Proving Temple's hypothesis for ¹Σ⁺, ³Σ⁺ and ³Π in FC¹³⁺ at R = 0.25 bohr

Two electrons move in the continuum around fixed nuclei: F and C are a distance R apart, where R = 0.25. In atomic units Ĥ = h₁ + h₂ + 1/r₁₂, with h = −∇²/2 − 9/r_F − 6/r_C. Energies omit the nuclear repulsion, 54/0.25 = 216. The point group is C∞v, of whose rotations about the z axis only multiples of 45° are used to sort the states. In each of the sectors ¹Σ⁺ (totally symmetric), ³Σ⁺ and ³Π (transforming like x), the levels are E₀ ≤ E₁ ≤ …, with each multiplet counted once. How much repulsion must a bound on E₁ keep for Temple's inequality to bound E₀?

Bounds are rounded outwards (lower ones and ρ down, upper ones up). Gaps and widths come from the printed numbers, and the gaps are rounded up.

For a normalized ψ of K symmetrized correlated Gaussians, λ = ⟨Ĥ⟩ is an upper bound and r = (Ĥ − λ)ψ is the residual. If λ < ρ ≤ E₁, then (Ĥ − E₀)(Ĥ − ρ) ≥ 0, which gives Temple's E₀ ≥ λ − ‖r‖²/(ρ − λ). Even with half its kinetic energy, h is certified to stay above −108. So with T the electrons' kinetic energy and any s > 0, Ĥ + c ≥ (T + s)/2 for c = 216 + s/2. Dividing the product by Ĥ + c discounts the residual's short wavelengths, and gives the weighted bound E₀ ≥ λ − μ(ρ + c)/(ρ − λ) for a certified μ ≥ 2⟨r|(T + s)⁻¹|r⟩. Both norms are rounded up far enough to cover the rounding of λ.

The states of h below −5.6 are counted by the eigenvalues above 1 of its Birman–Schwinger kernel. Expanding that in 1300 Sturmians, with a bound on the rest, shows that eigenvalue number 31 is at most 0.93, so there are only 30: 10×σ + 6×π + 3×δ + φ. Gaussian orbitals |i⟩ approximate those, and 3×σ + 2×π more, marked °, allow for correlation. Bounds on their residuals prove h ≥ Σ eᵢ|i⟩⟨i| − 5.6(1 − P), where P projects on all 37. These are the main ones used below, with their radius about the centre of charge, their mean inverse distance from each kind of centre (which shows where they sit) and their e:

orbital | √⟨r²⟩ | ⟨1/r_F⟩ | ⟨1/r_C⟩ | e
1σ | 0.191 | 8.60 | 5.12 | −66.570
2σ | 0.302 | 4.66 | 5.96 | −35.962
1π | 0.421 | 3.05 | 2.85 | −24.589
3σ | 0.572 | 2.68 | 2.15 | −21.067
4σ | 0.80 | 1.82 | 2.05 | −14.144
2π | 0.74 | 1.71 | 1.73 | −12.716
3π | 0.98 | 1.46 | 1.40 | −11.444
6σ | 1.2 | 1.32 | 1.15 | −10.253
7σ | 1.5 | 0.99 | 1.07 | −7.652
4π | 1.5 | 0.95 | 0.96 | −7.115
10σ | 2.0 | 0.78 | 0.71 | −6.048
11σ° | 0.65 | 5.03 | 7.33 | −0.514
7π° | 0.66 | 3.10 | 4.08 | −0.100
8π° | 0.70 | 4.68 | 2.94 | 0.496
12σ° | 0.57 | 4.82 | 5.05 | 0.612
13σ° | 0.68 | 7.96 | 3.46 | 2.837

Without repulsion a configuration has its bare energy, the sum of its e. A state with an electron outside P is only known to lie above −66.570 − 5.6 = −72.170, a ceiling on every bound from these orbitals. Bazley's projection restores part of the repulsion: by Cauchy–Schwarz, 1/r₁₂ is at least the operator that is (Q r₁₂ Q)⁻¹ on a set Q of configurations and 0 elsewhere, so that replacement lowers every level. A bound is set either by an eigenvalue of the matrix inside Q or by something left outside. Q starts from the lowest two configurations. Each later step adds the lowest one outside if that holds the bound down, and otherwise the one that gains most at that step. The first few give a certificate: with their bare energies D on a diagonal and a rounded matrix M ≥ Q r₁₂ Q, completing squares in D + M⁻¹ − x leaves as many negative ones as there are eigenvalues below x. That is done with the exact M⁻¹ and shown rounded, without terms under 0.0005, and rounding M and x can leave it a little below the table's row for the same configurations. The conclusions use each table's last row, and not these short certificates. Each table also shows how far below λ the two bounds on E₀ fall with that ρ, rounded up.

¹Σ⁺ has 13·14/2 (σ⊗σ) + 8·9/2 (π⊗π) + 3·4/2 (δ⊗δ) + 1·2/2 (φ⊗φ) = 134 configurations. With K = 256 (37 s), λ = −127.6412360, ‖r‖² = 26.9, s = 50, c = 241 and μ = 9.33×10⁻⁶.

added to Q | its bare energy | ρ set by | ρ | ρ − λ | Temple gap | weighted gap
nothing |  | 1σ 2σ | −102.54 | 25.1012360 | 1.08 | 0.0000515
(1σ)² | −66.570 − 66.570 = −133.140 | 1σ 2σ | −102.54 | 25.1012360 | 1.08 | 0.0000515
1σ 2σ | −66.570 − 35.962 = −102.532 | Q's matrix | −99.05 | 28.5912360 | 0.941 | 0.0000464
1σ 4σ | −66.570 − 14.144 = −80.714 | Q's matrix | −98.92 | 28.7212360 | 0.937 | 0.0000462
1σ 11σ° | −66.570 − 0.514 = −67.084 | Q's matrix | −98.78 | 28.8612360 | 0.933 | 0.0000460
1σ 7σ | −66.570 − 7.652 = −74.222 | Q's matrix | −98.65 | 28.9912360 | 0.928 | 0.0000459
2σ 12σ° | −35.962 + 0.612 = −35.350 | Q's matrix | −98.62 | 29.0212360 | 0.927 | 0.0000458
all 134 |  | Q's matrix | −98.27 | 29.3712360 | 0.916 | 0.0000454

Dropping the repulsion already gives ρ > λ. For the first three, with x = −98.942:

rows of M | rows of M⁻¹, to four decimals | diagonal of D + M⁻¹ − x
0.239  −0.032  −0.008 | 4.2537  0.4947  0.1003 | −29.9443
−0.032  0.293  −0.088 | 0.4947  3.5913  0.4140 | 0.0013
−0.008  −0.088  0.773 | 0.1003  0.4140  1.3418 | 19.5698

The quadratic form is about −29.944(v₁ − 0.017v₂ − 0.003v₃)² + 19.570(v₃ + 0.021v₂)² + 0.0007v₂². Outside Q nothing is below 1σ 3σ at −87.637, so E₁ ≥ −98.942, against the table's −98.92.

³Σ⁺ has 13·12/2 (σ⊗σ) + 8·7/2 (π⊗π) + 3·2/2 (δ⊗δ) = 109 configurations. With K = 256 (35 s), λ = −99.470623, ‖r‖² = 26.9, s = 50, c = 241 and μ = 4.17×10⁻⁵.

added to Q | its bare energy | ρ set by | ρ | ρ − λ | Temple gap | weighted gap
nothing |  | 1σ 3σ | −87.64 | 11.830623 | 2.28 | 0.000541
1σ 2σ | −66.570 − 35.962 = −102.532 | 1σ 3σ | −87.64 | 11.830623 | 2.28 | 0.000541
1σ 3σ | −66.570 − 21.067 = −87.637 | Q's matrix | −85.85 | 13.620623 | 1.98 | 0.000475
1σ 6σ | −66.570 − 10.253 = −76.823 | Q's matrix | −85.79 | 13.680623 | 1.97 | 0.000474
1σ 13σ° | −66.570 + 2.837 = −63.733 | Q's matrix | −85.74 | 13.730623 | 1.96 | 0.000472
1σ 10σ | −66.570 − 6.048 = −72.618 | Q's matrix | −85.69 | 13.780623 | 1.96 | 0.000470
1π 8π° | −24.589 + 0.496 = −24.093 | Q's matrix | −85.68 | 13.790623 | 1.96 | 0.000470
all 109 |  | Q's matrix | −85.61 | 13.860623 | 1.95 | 0.000468

Dropping the repulsion already gives ρ > λ. For the first three, with x = −85.788:

rows of M | rows of M⁻¹, to four decimals | diagonal of D + M⁻¹ − x
0.379  −0.013  −0.004 | 2.6410  0.0663  0.0185 | −14.1030
−0.013  0.559  −0.148 | 0.0663  1.8565  0.2493 | 0.0075
−0.004  −0.148  1.103 | 0.0185  0.2493  0.9401 | 9.9051

The quadratic form is about −14.103(v₁ − 0.005v₂ − 0.001v₃)² + 9.905(v₃ + 0.025v₂)² + 0.0015v₂². Outside Q nothing is below 1σ 4σ at −80.714, so E₁ ≥ −85.788.

³Π has 13·8 (σ⊗π) + 8·3 (π⊗δ) + 3·1 (δ⊗φ) = 131 configurations. With K = 256 (53 s), λ = −88.53476, ‖r‖² = 34.5, s = 50, c = 241 and μ = 0.000108. This ψ also reaches ³Φ, which Bazley's bound puts above −72.699.

added to Q | its bare energy | ρ set by | ρ | ρ − λ | Temple gap | weighted gap
nothing |  | 1σ 2π | −79.286 | 9.24876 | 3.74 | 0.00189
1σ 1π | −66.570 − 24.589 = −91.159 | 1σ 2π | −79.286 | 9.24876 | 3.74 | 0.00189
1σ 2π | −66.570 − 12.716 = −79.286 | 1σ 3π | −78.014 | 10.52076 | 3.28 | 0.00168
1σ 3π | −66.570 − 11.444 = −78.014 | Q's matrix | −77.876 | 10.65876 | 3.24 | 0.00166
1σ 4π | −66.570 − 7.115 = −73.685 | Q's matrix | −77.816 | 10.71876 | 3.22 | 0.00165
1σ 7π° | −66.570 − 0.100 = −66.670 | Q's matrix | −77.756 | 10.77876 | 3.21 | 0.00164
1σ 8π° | −66.570 + 0.496 = −66.074 | Q's matrix | −77.737 | 10.79776 | 3.20 | 0.00164
all 131 |  | Q's matrix | −77.710 | 10.82476 | 3.19 | 0.00163

Dropping the repulsion already gives ρ > λ. For the first three, with x = −77.879:

rows of M | rows of M⁻¹, to four decimals | diagonal of D + M⁻¹ − x
0.446  −0.019  −0.115 | 2.3178  0.0543  0.2843 | −10.9622
−0.019  0.711  0.019 | 0.0543  1.4085  −0.0220 | 0.0015
−0.115  0.019  0.934 | 0.2843  −0.0220  1.1061 | 0.9711

The quadratic form is about −10.962(v₁ − 0.005v₂ − 0.026v₃)² + 0.978(v₃ − 0.021v₂)² + 0.0013v₂². Outside Q nothing is below 1σ 4π at −73.685, so E₁ ≥ −77.879, against the table's −77.876.

Below, E₀ is enclosed by λ and the smallest gap. Separate Ritz calculations bound E₁ from above. The width of E₀'s enclosure is given relative to the ionization energy (the ion's ground energy, from a separate trial function, less this level's upper bound: −66.561 + 127.641 = 61.080 for ¹Σ⁺, −66.561 + 99.470 = 32.909 for ³Σ⁺, −66.561 + 88.534 = 21.973 for ³Π).

sector | leading configurations of E₀ → E₁ (uncertified) | E₀ | width | E₁ | E₁ − E₀
¹Σ⁺ | (1σ)² (over 99%) → 1σ 2σ (over 99%) | [−127.6412814, −127.6412360] | 0.000074% | [−98.27, −97.868] | [29.371, 29.774]
³Σ⁺ | 1σ 2σ (over 99%) → 1σ 3σ (over 99%) | [−99.471091, −99.470623] | 0.0014% | [−85.61, −85.566] | [13.860, 13.906]
³Π | 1σ 1π (over 99%) → 1σ 2π (99%) | [−88.53639, −88.53476] | 0.0074% | [−77.71, −77.641] | [10.824, 10.896]

The second Ritz value of ψ's Gaussians, −97.830 in ¹Σ⁺, −85.546 in ³Σ⁺ and −77.269 in ³Π, is above E₁ and would be a false ρ. The lowest triplet is ³Σ⁺, as the same methods give ³Π ≥ −88.53639, ³Δ ≥ −77.216, ³Φ ≥ −72.699 and at least −72.170 in every other sector.